A one-dimensional mixture of four Bose gases with contact repulsion

Spinless particles fill an infinite line, with ħ = 1, total density 1 and pair potentials λc δ(x − x′). We bound the ground-state energy per particle, E, at λ = 0.05, 0.2, 1 and 5.

Species | Density | Mass | c with A | c with B | c with C | c with D
A (boson) | 0.3 | 1 | 5 | 1 | 3 | 4
B (boson) | 0.2 | 1 | 1 | 2 | 2 | 2
C (boson) | 0.3 | 1.25 | 3 | 2 | 4 | 6
D (boson) | 0.2 | 2 | 4 | 2 | 6 | 6

Bounds on E and e(γ) are rounded outwards (lower ones down, upper ones up). Gaps come from the printed numbers.

A Lieb–Liniger gas of density n, inverse mass μ and coupling g has the energy density μn³e(γ)/2, with γ = g/(μn). Here e rises from γ at weak coupling to π²/3, and is enclosed from its integral equation, at the unrounded γ. The lowest state of any symmetry is bosonic, so this is a lower bound for any set of species that share μ and g. Split H into such pieces, where the μ's of those that hold a species add to at most its 1/mass, and the g's of those that hold a pair to at most its λc. The pieces' energies add to a lower bound.

λ | Piece | n | μ | g | γ | e(γ) ≥ | Energy
0.05 | ABCD | 1 | 0.14 | 0.05 | 0.357 | 0.2747 | 0.01923
0.05 | ACD | 0.8 | 0.21 | 0.1 | 0.595 | 0.4230 | 0.02274
0.05 | BCD | 0.7 | 0.092 | 0.05 | 0.776 | 0.5245 | 0.00828
0.05 | AD | 0.5 | 0.058 | 0.05 | 1.72 | 0.9503 | 0.00344
0.05 | A | 0.3 | 0.592 | 0.05 | 0.282 | 0.2232 | 0.00178
So E ≥ 0.0554. Unused coupling: CD 0.1, DD 0.05.
0.2 | ABCD | 1 | 0.18 | 0.2 | 1.11 | 0.6923 | 0.0623
0.2 | ACD | 0.8 | 0.26 | 0.4 | 1.92 | 1.023 | 0.0681
0.2 | BCD | 0.7 | 0.06 | 0.11 | 2.62 | 1.246 | 0.0128
0.2 | BC | 0.5 | 0.3 | 0.09 | 0.600 | 0.4257 | 0.0080
0.2 | A | 0.3 | 0.56 | 0.4 | 2.38 | 1.175 | 0.0089
So E ≥ 0.160. Unused coupling: AD 0.2, BD 0.09, CD 0.49, DD 0.49.
1 | ABCD | 1 | 0.25 | 1 | 4.00 | 1.584 | 0.1980
1 | ACD | 0.8 | 0.25 | 1.8 | 9.00 | 2.234 | 0.1430
1 | AC | 0.6 | 0.062 | 0.2 | 5.38 | 1.828 | 0.0122
1 | BC | 0.5 | 0.238 | 0.95 | 7.98 | 2.144 | 0.0319
1 | A | 0.3 | 0.438 | 2 | 15.2 | 2.580 | 0.0153
1 | B | 0.2 | 0.512 | 0.05 | 0.488 | 0.3587 | 0.0007
So E ≥ 0.401. Unused coupling: AD 1.2, BC 0.05, BD 1, CC 0.05, CD 3.2, DD 3.2.
5 | ABCD | 1 | 0.5 | 4.9 | 9.80 | 2.296 | 0.574
5 | ABC | 0.8 | 0.017 | 0.094 | 6.91 | 2.032 | 0.009
5 | AC | 0.6 | 0.283 | 10 | 58.9 | 3.077 | 0.094
5 | A | 0.3 | 0.2 | 10.006 | 167 | 3.212 | 0.009
5 | B | 0.2 | 0.483 | 5.006 | 51.8 | 3.050 | 0.006
So E ≥ 0.69. Unused coupling: AB 0.006, AC 0.006, AD 15.1, BC 5.006, BD 5.1, CC 5.006, CD 25.1, DD 25.1.

From above, a group of species shares one Lieb–Liniger wavefunction, with μ averaged over its particles and g over its pairs. Groups that overlap are independent, and add the mean field λc n n′ for each two of their species. Separate domains divide the line; n is then the density inside one, and its energy is weighted by its share.

λ | Group | Domain (share) | n | μ | g | γ | e(γ) ≤ | Energy
0.05 | AC | 1 (0.74) | 30/37 | 0.9 | 3/16 | 0.257 | 0.2060 | 0.03657
0.05 | B | 1 (0.74) | 10/37 | 1 | 0.1 | 0.370 | 0.2834 | 0.00207
0.05 | D | 2 (0.26) | 10/13 | 0.5 | 0.3 | 0.780 | 0.5265 | 0.01558
Mean field adds 0.01216, so E ≤ 0.0664.
0.2 | AC | 1 (0.76) | 15/19 | 0.9 | 0.75 | 1.06 | 0.6661 | 0.1121
0.2 | B | 1 (0.76) | 5/19 | 1 | 0.4 | 1.52 | 0.8705 | 0.0060
0.2 | D | 2 (0.24) | 5/6 | 0.5 | 1.2 | 2.88 | 1.321 | 0.0459
Mean field adds 0.0474, so E ≤ 0.212.
1 | A | 1 (0.46) | 15/23 | 1 | 5 | 7.67 | 2.114 | 0.1349
1 | B | 1 (0.46) | 10/23 | 1 | 2 | 4.60 | 1.700 | 0.0321
1 | C | 2 (0.33) | 10/11 | 0.8 | 4 | 5.50 | 1.848 | 0.1833
1 | D | 3 (0.21) | 20/21 | 0.5 | 6 | 12.6 | 2.467 | 0.1119
Mean field adds 0.1304, so E ≤ 0.593.
5 | ABC | 1 (0.82) | 40/41 | 0.925 | 895/64 | 15.5 | 2.591 | 0.912
5 | D | 2 (0.18) | 10/9 | 0.5 | 30 | 54.0 | 3.060 | 0.189
So E ≤ 1.11.

Method | λ = 0.05 | λ = 0.2 | λ = 1 | λ = 5
E ≥, pieces of one species (0.03 s per λ) | 0.0176 | 0.043 | 0.079 | 0.09
E ≥, pieces of up to two species (0.09 s) | 0.0377 | 0.106 | 0.242 | 0.34
E ≥, pieces of up to three species (0.2 s) | 0.0530 | 0.153 | 0.379 | 0.60
E ≥, pieces of up to four species (0.2 s) | 0.0554 | 0.160 | 0.401 | 0.69
E ≤, all independent | 0.0742 | 0.270 | 1.210 | 5.75
E ≤, one group | 0.0697 | 0.228 | 0.669 | 1.15
E ≤, all apart | 0.0821 | 0.256 | 0.694 | 1.14
E ≤, best grouping | 0.0664 | 0.212 | 0.593 | 1.11
best gap/upper bound | 17% | 25% | 32% | 38%